Freezing one spin at a time: a lower bound for a star with 5 arms in the Hubbard model

The six sites have one orbital each, and the five bonds are 1–2, 1–3, 1–4, 1–5 and 1–6. The Hamiltonian is H = −t Σ hᵢⱼ + U Σ nᵢ↑nᵢ↓, where hᵢⱼ = Σσ (c†ᵢσ cⱼσ + h.c.) hops along a bond. Here t = 1 and U = 4, so energies are in units of t.

We bound E₀, the lowest energy of this finite lattice model with four electrons, from below using only 6×6 matrices.

Bounds are rounded outwards (lower ones down, upper ones up, after a tiny safety margin that can shift even round values), unless marked “about”. Gaps and percentages come from the printed numbers.

The one-electron levels are ±2.236 and 0 (four times), so four free electrons leave an open shell, with two in the four orbitals at 0. Minimizing the one-body part and the interaction separately gives about −4.47. From above, the best determinant found, which breaks spin symmetry with |n↑ − n↓| up to 0.71, gives −3.0512 and a numerical eigenvector of spin 0 over 225 determinants gives E₀ ≤ −3.3729, a correlation energy of 0.3217.

Every multiplet has a state with two electrons of each spin. Write H = H↑ + H↓, where H↑ has the up spins' one-body terms and half of the interaction. The down electrons don't move in H↑ (a Falicov–Kimball model), so its minimum is found by freezing them on two sites, raising those by 2, and filling the lowest two levels. H↓ has the same minimum. There are 15 patterns, in 2 symmetry classes, and all were bounded in interval arithmetic in <0.01 s. A bond is cut if just one of its ends holds a frozen electron.

frozen on | equivalent patterns | bonds cut | moving electrons there | energy ≥
{2, 3} | 10 | 2 | not unique | −2.0001
{1, 2} | 5 | 4 | not unique | −1.3235

With {2, 3} frozen, the filled levels are −2 and 0, and the next is 0.000. No pattern cuts fewer than its two bonds. Before rounding, the filled levels add up to the table's first energy, so E₀ ≥ 2×(−2.0001) = −4.0002. That closes 43% of the distance from −4.47 to the upper bound and leaves 195% of the correlation energy.

Nothing yet makes the frozen and the moving electrons share one density, as the two spins do at Sᶻ = 0 in any multiplet. Adding Σ wᵢ(nᵢ↑ − nᵢ↓) to H↑ and subtracting it from H↓ leaves H unchanged, and keeps the halves mirror images. A moving electron now pays wᵢ and a frozen one −wᵢ. The table gives mean densities per spin and site for the pattern above, each rounded on its own, and tuned values of w, with w₁ = 0.

equivalent sites | frozen | trial state | w
1 | 0 | 0.38 | 0
2, 3, 4, 5, 6 | 2/5 | 0.32 | −0.55

lowest patterns now | bonds cut | filled levels' sum ≥ | Σw over the pattern | energy ≥
{2, 3} | 2 | −2.8255 | −1.1 | −1.7255
{1, 2} | 4 | −2.2736 | −0.55 | −1.7236

So E₀ ≥ 2×(−1.7255) = −3.4510, and the gap shrinks by 88%, to 24% of the correlation energy. For other U and electron numbers N the same steps give:

U | N | a lowest pattern at w = 0 | bonds cut | E₀ ≥ | with tuned w | E₀ ≤ (determinant)
−4 | 4 | {1, 2} | 4 | −10.647 | −10.358 | −9.887
0.5 | 4 | {2, 3} | 2 | −4.380 | −4.287 | −4.230
2 | 4 | {2, 3} | 2 | −4.173 | −3.838 | −3.612
8 | 4 | {2, 3} | 2 | −3.820 | −3.071 | −2.473
16 | 4 | {2, 3} | 2 | −3.674 | −2.797 | −2.236
4 | 2 | {2} | 1 | −4.250 | −3.714 | −3.456
4 | 6 | {1, 2, 3} | 3 | −2.355 | −2.355 | −2.178
4 | 8 | {1, 2, 3, 4} | 2 | 3.999 | 4.549 | 4.949
4 | 10 | {1, 2, 3, 4, 5} | 1 | 11.750 | 12.286 | 12.544